The first gap of a non-separable three-dimensional optical lattice, without searching the zone

An atom in the infinite continuum has H = −(∂x² + 2∂y² + 1.5∂z²) + V, of period 2π in each coordinate, with

V = −2 C₁ − 2 C₂ − 1.5 C₃ − 0.3 C₄ + C₅
C₁ = cos x
C₂ = cos y
C₃ = cos z
C₄ = cos 2x cos z
C₅ = cos x cos 2y

All quantities are dimensionless, and Eₙ(k) is the nth Bloch level. Bound Δ = min E₂(k) − max E₁(k).

Bounds are rounded outwards (lower ones down, upper ones up). Percentages and bounds on Δ come from the printed numbers.

First compare with separable potentials. For factors in [−1, 1], a product falls short of 1 by at most the sum of their shortfalls, and is at most the mean of their squares. Both bounds are exact at the origin:

−1 + cos 2x + cos z ≤ C₄ ≤ 1/2 + (1/4) cos 4x + (1/4) cos 2z
−1 + cos x + cos 2y ≤ C₅ ≤ 1/2 + (1/4) cos 2x + (1/4) cos 4y
V ≥ V₋ = −1.15 − cos x − 0.075 cos 4x − 2 cos y + cos 2y − 1.5 cos z − 0.075 cos 2z
V ≤ V₊ = 0.8 − 2 cos x − 0.05 cos 2x − 2 cos y + 0.25 cos 4y − 1.8 cos z

Their bands are sums of one-dimensional bands, whose edges are periodic or antiperiodic levels. Leaving out the constants:

axis | V₋: band 1 starts above | V₋: band 2 starts above | V₊: band 1 ends below
x | −0.379 | 0.595 | −1.081
y | −0.647 | 0.876 | −0.695
z | −0.582 | 0.911 | −0.726

So E₁ ≤ 0.8 − 1.081 − 0.695 − 0.726 = −1.702 and, exciting along x, E₂ ≥ −1.15 + 0.595 − 0.647 − 0.582 = −1.784. These bounds overlap, so they don't decide whether there is a gap.

Next put walls at x, y, z = ±π. Every Bloch state is allowed by free (Neumann) walls, and every state within hard (Dirichlet) walls obeys any Bloch condition. So at all k, E₂ is at least the second free level N₂, and E₁ at most the first hard level D₁. The box's states separate by parity. Term by term V ≥ −(2×1 + 2×1 + 1.5×1 + 0.3×1 + 1×1) = −6.8, and subdividing the cell proves V ≥ v = −5.31.

The factor cosⁿ(x/2) vanishes on the walls, and has ⟨−∂x²⟩ = n²/(8n − 4) and ⟨cos hx⟩ = n!²/[(n − h)!(n + h)!]. The product with n = 3, 2 and 2 has kinetic energy 9/20 + 2/3 + 1/2, and ⟨C₁⟩ = 3/4, ⟨C₂⟩ = 2/3, ⟨C₃⟩ = 2/3, ⟨C₄⟩ = 1/5 and ⟨C₅⟩ = 1/8. So D₁ ≤ −2.151, which with the bound from V₋ gives Δ ≥ 0.367.

N₂ is the least of the second all-even free level and the other parities' lowest ones.

In large bases of sines and cosines, Ritz's method and a Schur complement, with V ≥ −5.31 on the omitted functions, give:

walls | first function | its energy | lowest level | second level
free | 1 | 0 | [−2.368, −2.367] | [0.204, 0.205]
free | sin(z/2) | 1.125 | [−0.83278, −0.83277] | –
free | sin(y/2) | 1.5 | [−0.748, −0.747] | –
free | sin(x/2) | 1.25 | [−0.673, −0.672] | –
free | sin(y/2) sin(z/2) | 2.625 | [0.795, 0.796] | –
free | sin(x/2) sin(z/2) | 2.375 | [0.704, 0.705] | –
free | sin(x/2) sin(y/2) | 2.75 | [1.199, 1.200] | –
free | sin(x/2) sin(y/2) sin(z/2) | 3.875 | [2.573, 2.574] | –
hard | cos(x/2) cos(y/2) cos(z/2) | −1.625 | [−2.24119, −2.24118] | –

So N₂ ≥ −0.83278, from the sin(z/2) level, D₁ ≤ −2.24118, and Δ ≥ 1.40840. Conversely, E₂ ≤ −0.83277 at k = (0, 0, 1/2) and E₁ ≥ −2.24119 at (1/2, 1/2, 1/2), so Δ ≤ 1.40842. Reflected in the walls, a box's states are Bloch states, and here the walls lose nothing within the precision. Smaller bases, with at least one function for each level, fall short of that upper bound on Δ as follows.

kinetic energy up to | free functions | N₂ ≥ | D₁ ≤ | Δ ≥ | relative shortfall | time
1 | 9 | −4.44 | −1.62 | −2.82 | 300% | 25 ms
2.5 | 21 | −3.29 | −1.62 | −1.67 | 219% | 60 ms
5 | 48 | −1.59 | −2.09 | 0.50 | 64% | 20 ms
10 | 115 | −0.839 | −2.227 | 1.388 | 1.4% | 23 ms
20 | 287 | −0.83290 | −2.24094 | 1.40804 | 0.027% | 39 ms
40 | 754 | −0.83278 | −2.24118 | 1.40840 | 0.0014% | 0.1 s

Moving one pair of walls to 0 and 2π gives N₂ ≥ −2.362 and D₁ ≤ −0.554 for x; N₂ ≥ −2.288 and D₁ ≤ −0.704 for y; N₂ ≥ −2.327 and D₁ ≤ −0.746 for z. Each of these fails to separate the bands.